Testing second-order perturbation theory for a linear rotor in an axial field

(a) A linear rotor has H = L² + V with V = −(1/2) cos θ + 6 cos³θ, in units of its rotational constant. E₀ is its lowest energy. Let C be the energy through second order in P = V. First order is too high and the second-order term is negative, which suggests E₀ ≥ C. Prove or refute this.
(b) As in (a), with V = −3 cos θ + 6 cos³θ.

Bounds are rounded outwards (lower ones down, upper ones up), and in the proof C is rounded towards E₀. Gaps and percentages come from the rounded numbers as printed.

(a) The ground state has no node, so work among functions of θ alone. Here ∇²ψ = ψ″ + ψ′ cot θ, with weight sin θ. With c = cos θ ∈ [−1, 1], V = 6c³ − c/2.

Without P = 6c³ − c/2 the state is φ = 1, at energy 0. Averaging over the normalized measure, ⟨cⁿ⁺²⟩/⟨cⁿ⟩ = (n + 1)/(n + 3) and odd moments vanish, so ⟨c²⟩ = 1/3, ⟨c⁴⟩ = 1/5 and ⟨c⁶⟩ = 1/7. Then the first order is ⟨6c³ − c/2⟩ = 0. The correction gφ solves −∇²g = c/2 − 6c³, and matching powers gives g = −c³/2 − 5c/4. The second order is
  ⟨gP⟩ = ⟨−3c⁶ − 29c⁴/4 + 5c²/8⟩ = −3/7 − 29/20 + 5/24 = −1403/840
so C = −1403/840 < −1.670.

For real W(θ), integrating ‖ψ′ + Wψ‖² by parts gives H = A†A + U, with A = d/dθ + W and U = V + div W − W², where div W = W′ + W cot θ. As A†A ≥ 0, E₀ ≥ inf U, and a number lies under U if the difference can be written with no negative term. With W = (bc² + a) sin θ, U = b²c⁶ + (2ab − b²)c⁴ + (4b + 6)c³ + (a² − 2ab)c² + (2a − 2b − 1/2)c − a², and inf U is largest near a = −1.12 and b = −0.963. For W = (−c² − 13/12) sin θ,
  div W = −4c³ − c/6 and W² = −c⁶ − 7c⁴/6 + 143c²/144 + 169/144
  U = c⁶ + 7c⁴/6 + 2c³ − 143c²/144 − 2c/3 − 169/144
  U + 8/5 = (c + 5/6)²[c²(c − 5/6)² + (23/9)(c − 61/138)² + 10/621] + (7c/162 + 499/7290) ≥ 0
so E₀ ≥ −8/5 = −1.6. That exceeds C, so the claim is true here.

Upper bound. The mean energy of any trial state is at least E₀. Take ψ = 1 − c, so that ψ′ = sin θ. Averaging over the normalized measure, ⟨cⁿ⁺²⟩/⟨cⁿ⟩ = (n + 1)/(n + 3) and odd moments vanish, so ⟨c²⟩ = 1/3 and ⟨c⁴⟩ = 1/5. Then
  norm = ⟨c² − 2c + 1⟩ = 1/3 + 1 = 4/3
  kinetic = ⟨−c² + 1⟩ = −1/3 + 1 = 2/3
  potential = ⟨6c⁵ − 12c⁴ + 11c³/2 + c² − c/2⟩ = −12/5 + 1/3 = −31/15
and E₀ ≤ (2/3 − 31/15)/(4/3) = −21/20 = −1.05.

A more flexible state does better. Take ψ = 1 − 2c + c², so that ψ′ = (2 − 2c) sin θ. With ⟨c⁶⟩ = 1/7 as well,
  norm = ⟨c⁴ − 4c³ + 6c² − 4c + 1⟩ = 1/5 + 2 + 1 = 16/5
  kinetic = ⟨−4c⁴ + 8c³ − 8c + 4⟩ = −4/5 + 4 = 16/5
  potential = ⟨6c⁷ − 24c⁶ + 71c⁵/2 − 22c⁴ + 3c³ + 2c² − c/2⟩ = −24/7 − 22/5 + 2/3 = −752/105
and E₀ ≤ (16/5 − 752/105)/(16/5) = −26/21 < −1.238.

So −1.600 ≤ E₀ ≤ −1.238, a gap of 8.8% of the zero-point energy (4.10). Numerically (uncertified) E₀ ≈ −1.4022. On the same scale the lower bound misses it by 4.8%, and the upper bounds −1.050 and −1.238 by 8.6% and 4.0%. C ≈ −1.6702 lies below the numerical E₀ by 6.5% of that scale.

(b) With c = cos θ ∈ [−1, 1], V = 6c³ − 3c.

Without P = 6c³ − 3c the state is φ = 1, at energy 0. Averaging over the normalized measure, ⟨cⁿ⁺²⟩/⟨cⁿ⟩ = (n + 1)/(n + 3) and odd moments vanish, so ⟨c⁴⟩ = 1/5 and ⟨c⁶⟩ = 1/7. Then the first order is ⟨6c³ − 3c⟩ = 0. The correction gφ solves −∇²g = 3c − 6c³, and matching powers gives g = −c³/2. The second order is
  ⟨gP⟩ = ⟨−3c⁶ + 3c⁴/2⟩ = −3/7 + 3/10 = −9/70
so C = −9/70 > −0.1286.

Take ψ = 1 + c²/6 − c³/2, so that ψ′ = (3c²/2 − c/3) sin θ. Averaging over the normalized measure, ⟨cⁿ⁺²⟩/⟨cⁿ⟩ = (n + 1)/(n + 3) and odd moments vanish, so ⟨c²⟩ = 1/3, ⟨c⁴⟩ = 1/5, ⟨c⁶⟩ = 1/7 and ⟨c⁸⟩ = 1/9. Then
  norm = ⟨c⁶/4 − c⁵/6 + c⁴/36 − c³ + c²/3 + 1⟩ = 1/28 + 1/180 + 1/9 + 1 = 121/105
  kinetic = ⟨−9c⁶/4 + c⁵ + 77c⁴/36 − c³ + c²/9⟩ = −9/28 + 77/180 + 1/27 = 271/1890
  potential = ⟨3c⁹/2 − c⁸ − 7c⁷/12 − 11c⁶/2 + 23c⁵/12 + 3c⁴ + 5c³ − 3c⟩ = −1/9 − 11/14 + 3/5 = −187/630
and E₀ ≤ (271/1890 − 187/630)/(121/105) = −145/1089 < −0.1331. That is less than C, so the claim is false.

A valid lower bound. With W = (bc² + ac) sin θ, U = b²c⁶ + 2abc⁵ + (a² − b²)c⁴ + (−2ab + 4b + 6)c³ + (3a − a²)c² − (2b + 3)c − a, and inf U is largest near a = 0.223 and b = −1.34. For W = (c/4 − 7c²/5) sin θ,
  div W = −28c³/5 + 3c²/4 + 14c/5 − 1/4 and W² = −49c⁶/25 + 7c⁵/10 + 759c⁴/400 − 7c³/10 + c²/16
  U = 49c⁶/25 − 7c⁵/10 − 759c⁴/400 + 11c³/10 + 11c²/16 − c/5 − 1/4
  U + 7/25 = (c + 3/4)²[(49/25)(c² − 13c/14 + 1/8)² + (7/25)(c − 5/32)² + 1541/230400] + (169/2304)(c + 69/260)² ≥ 0
so E₀ ≥ −7/25 = −0.28.

So −0.2800 ≤ E₀ ≤ −0.1331, a gap of 5.1% of the zero-point energy (2.86). Numerically (uncertified) E₀ ≈ −0.13699. On the same scale the lower bound misses it by 5.0%, and the upper by 0.14%. C ≈ −0.12857 lies above the numerical E₀ by 0.29% of that scale.